Model of an ion on its first red and second blue sidebands with a Stark term: bounds on ⟨σz⟩

A doublet (σz = ±1, σ₊ = σ₋† = |↑⟩⟨↓|) couples to an untruncated oscillator a. In units of a's quantum,
H = a†a + 1.5σz − 0.5σz a†a + 0.8(aσ₊ + a†σ₋) + 0.1(a†²σ₊ + a²σ₋).
Enclose ⟨σz⟩ in the lowest of the states that H connects to |0,↓⟩ (no quanta).

Bounds are rounded outwards (lower ones down, upper ones up), and pivots are rounded down. Widths come from the printed numbers.

aσ₊ annihilates |0,↓⟩, and a†²σ₊ and a†σ₋ alternately generate |0,↓⟩, |2,↑⟩, |3,↓⟩, |5,↑⟩, |6,↓⟩, …. In this chain d(n) = ⟨n|H|n⟩ and β(n) = ⟨n−1|H|n⟩², counting sites from 0.
|3j,↓⟩: d(2j) = 3j − 1.5 + 0.5(3j) = 4.5j − 1.5, β(2j) = 0.64(3j).
|3j+2,↑⟩: d(2j+1) = (3j+2) + 1.5 − 0.5(3j+2) = 1.5j + 2.5, β(2j+1) = 0.01(3j+2)(3j+1).
Thus d = −1.5, 2.5, 3, 4, 7.5, 5.5, 12, 7, … and β = 0, 0.02, 1.92, 0.2, 3.84, 0.56, 5.76, 1.1, ….

The lowest state is a trial state for H + εσz, whose lowest level therefore obeys E(ε) ≤ E(0) + ε⟨σz⟩. So E(0) is needed from above, and E(±ε) from below. The state ψ = (100, −4, 1) has Σψ² = 10017 and Σdψ² = −15000 + 40 + 3 = −14957, and the links subtract 2(400√0.02 + 4√1.92) ≥ 124.2, so ⟨H⟩ ≤ (−14957 − 124.2)/10017 ≤ −1.5055. Its own value of σz, (−10000 + 16 − 1)/10017 ≈ −0.997, is no bound.

For ε = 0.05, d(2j) = 4.5j − 1.55 and d(2j+1) = 1.5j + 2.55. For any weight q > 0, a link can lower the energy by at most qψ(n)² + (β/q)ψ(n−1)², by a completed square. So H ≥ diag R, with R(n) = d(n) − q(n) − β(n+1)/q(n+1) and q(0) = 0. The weights q(2j) = 1.25(3j) and q(2j+1) = 0.4(3j+2) give
R(2j) = 4.5j − 1.55 − 1.25(3j) − 0.025(3j+1) = 0.675j − 1.575,
R(2j+1) = 1.5j + 2.55 − 0.4(3j+2) − 0.512 = 0.3j + 1.238.
Beyond site 3, R(n) ≥ R(4) = −0.225 ≥ x = −1.5556, so there the pivots of H − x, eliminated inwards by p(n) = d(n) − x − β(n+1)/p(n+1), are at least q(n). From q(4) = 7.5, rounding down:
p(3): 5.6056 − 3.84/7.5 → 5.0936
p(2): 4.5056 − 0.2/5.0936 → 4.4663
p(1): 4.1056 − 1.92/4.4663 → 3.6757
p(0): 0.0056 − 0.02/3.6757 → 0.0001
All are positive, so E(0.05) ≥ −1.5556.

For ε = −0.05, d(2j) = 4.5j − 1.45 and d(2j+1) = 1.5j + 2.45. The same q gives R(2j) = 0.675j − 1.475 and R(2j+1) = 0.3j + 1.138. Beyond site 3, R(n) ≥ R(4) = −0.125 ≥ x = −1.4559, and from q(4) = 7.5:
p(3): 5.4059 − 3.84/7.5 → 4.8939
p(2): 4.5059 − 0.2/4.8939 → 4.465
p(1): 3.9059 − 1.92/4.465 → 3.4758
p(0): 0.0059 − 0.02/3.4758 → 0.0001
So E(−0.05) ≥ −1.4559.

Hence ⟨σz⟩ ≥ (−1.5556 + 1.5055)/0.05 = −1.002 (which is trivial) and ⟨σz⟩ ≤ (−1.5055 + 1.4559)/0.05 = −0.992. With more digits in the energies:
last site kept | ε | lower | upper | width/range of σz
1 | ±0.1 | −1.005 | −0.989 | 0.0080
1 | ±0.01 | −1.07 | −0.92 | 0.075
1 | ±0.001 | −1.73 | −0.26 | 0.74
3 | ±0.1 | −0.99705 | −0.99668 | 1.9e-4
3 | ±0.01 | −0.99695 | −0.99680 | 7.5e-5
3 | ±0.001 | −0.9975 | −0.9963 | 6.0e-4
5 | ±0.1 | −0.99704 | −0.99668 | 1.8e-4
5 | ±0.01 | −0.996892 | −0.996856 | 1.8e-5
5 | ±0.001 | −0.9968767 | −0.9968723 | 2.2e-6

The curvature −E″(0) ≈ 0.0035 adds about 0.0035|ε| to the width at small ε, while errors in the energies are divided by |ε|. From the row with last site 5 and ε = ±0.001, −0.9968767 ≤ ⟨σz⟩ ≤ −0.9968723.